Bound states of a waveguide link with two leads

· · ↑ · A → ·
· · B C D · ·
· · · E · · ·
· F G H · I ·
J K L · · M N
O · P Q R S ·
· · T · U · ·

The lettered columns are 2, 1, 2, 2, 1, 2 and 1 wide, and the rows, from the top, 2, 2, 1, 1, 1, 2 and 2 high. Each arrow continues its row or column to infinity. With hard walls, bound the eigenvalues λₙ of −∇² below the continuum.

Bounds are rounded outwards (lower ones down, upper ones up). Gaps and binding energies come from the printed numbers.

The leads are 2 wide, so the continuum's edge is π²/4 = 2.467401. Hersch's method gives each shared border its own number p, and adds p∫ψ² over that border to the energy on one side and −p∫ψ² on the other, which changes nothing in total. Each piece then separates into intervals with these Robin coefficients at their ends (∞ at walls), and λ₁ is at least the lowest piece's level. The table gives each interval's two coefficients and its ground state, with rounded constants and coordinates measured within the piece, and adds up the exact levels, each rounded down.

piece | x ends: ground state | y ends: ground state | level ≥
A | (∞, 0.9): sin(1.99x) | (−1.5, ∞): sinh(1.49(2−y)) | 3.978 − 2.228 = 1.750
B | (∞, −0.2): sin(0.632x) | (∞, 0.9): sin(1.12y) | 0.399 + 1.261 = 1.660
C | (0.2, 0.9): cos(0.632x − 0.31) | (0.8, ∞): sin(1.10(2−y)) | 0.399 + 1.209 = 1.608
D | (−0.9, ∞): sin(0.542(1−x)) | (∞, 1.5): sin(1.23y) | 0.294 + 1.507 = 1.801
E | (∞, ∞): sin(πx/2) | (0.6, −0.8): cosh(0.852y + 0.88) | 2.467 − 0.727 = 1.740
F | (∞, −0.3): sin(1.35x) | (−1, ∞): (1−y) | 1.829
G | (0.3, −0.1): cos(0.248x − 0.88) | (−0.4, ∞): sin(1.26(1−y)) | 0.061 + 1.598 = 1.659
H | (0.1, ∞): sin(0.844(2−x)) | (∞, −0.6): sin(1.05y) | 0.712 + 1.108 = 1.820
I | (∞, ∞): sin(πx/2) | (−1.2, ∞): sinh(0.790(1−y)) | 2.467 − 0.625 = 1.842
J | (∞, −1.5): sinh(1.49x) | (0.9, ∞): sin(1.99(1−y)) | −2.228 + 3.978 = 1.750
K | (1.5, −1.5): exp(1.5x) | (∞, 1): sin(2.03y) | −2.250 + 4.115 = 1.865
L | (1.5, ∞): sin(1.23(2−x)) | (−0.2, 0.4): cos(0.335y + 0.54) | 1.507 + 0.112 = 1.619
M | (∞, 2.8): sin(1.35x) | (−0.6, 1.2): sinh(0.316(1−y) + 0.27) | 1.813 − 0.101 = 1.712
N | (−2.8, ∞): sinh(2.78(1−x)) | (∞, ∞): sin(πy) | −7.720 + 9.869 = 2.149
O | (∞, ∞): sin(πx/2) | (∞, −0.9): sinh(0.839y) | 2.467 − 0.705 = 1.762
P | (∞, 0.8): sin(1.10x) | (0.9, 0.2): cos(0.632y − 0.96) | 1.209 + 0.399 = 1.608
Q | (−0.8, 0.2): cosh(0.835(2−x) + 0.24) | (∞, ∞): sin(πy/2) | −0.699 + 2.467 = 1.768
R | (−0.2, 0.1): cosh(0.352(1−x) + 0.29) | (2.8, ∞): sin(1.35(2−y)) | −0.125 + 1.813 = 1.688
S | (−0.1, ∞): sin(0.716(2−x)) | (∞, 0.6): sin(1.05y) | 0.512 + 1.093 = 1.605
T | (∞, ∞): sin(πx/2) | (∞, −0.9): sinh(0.839y) | 2.467 − 0.705 = 1.762
U | (∞, ∞): sin(πx) | (∞, −2.8): sinh(2.80y) | 9.869 − 7.840 = 2.029

The leads at A and B, with p = −0.9, have π²/4 − 0.9² ≥ 1.657. So λ₁ ≥ 1.605.

Cutting off a lead 1.5 widths down with a Robin wall of coefficient κ leaves a tail that costs at least its threshold minus κ². So λₙ is at least the smaller of that and the cut region's n-th level, which finite elements bound by Lehmann–Goerisch. The same functions, with tails that decay at the rate κ, give upper bounds. Binding is the edge minus the upper bound.

n | κ | lower | upper | binding/edge | gap/binding
1 | 0.7373 | 1.92356 | 1.92364 | 22.0% | 0.015%
2 | 0.7107 | 1.96197 | 1.96209 | 20.5% | 0.024%
3 | 0.469 | 2.24719 | 2.24729 | 8.92% | 0.045%

Neumann cuts at the arrows' tails leave level 4 at or above 2.633, so exactly three levels lie below the edge. The maps give the trial probabilities in percent (uncertified), with the sign of ψ, or ± where both signs matter.

n = 1, with under 1% in the leads:
 ·  ·  ·  · <1  ·  ·
 ·  · <1  1 <1  ·  ·
 ·  ·  · <1  ·  ·  ·
 · <1  4 <1  · <1  ·
<1  1 15  ·  · <1 <1
<1  · 55 15  2  1  ·
 ·  ·  6  · <1  ·  ·

n = 2, with 6% in the leads:
  ·   ·   ·   ·  <1   ·   ·
  ·   · +24 +55  +3   ·   ·
  ·   ·   · +10   ·   ·   ·
  ·  <1  <1  +1   ·  <1   ·
 <1  <1  <1   ·   ·  <1  <1
 <1   ·  −1  <1  <1  <1   ·
  ·   ·  <1   ·  <1   ·   ·

n = 3, with under 1% in the leads:
  ·   ·   ·   ·  <1   ·   ·
  ·   ·  <1  <1  <1   ·   ·
  ·   ·   ·  <1   ·   ·   ·
  ·  <1  −1  <1   ·  +2   ·
 <1  <1  −2   ·   · +15  <1
 <1   ·  −3  +6 +20 +50   ·
  ·   ·  −1   ·  <1   ·   ·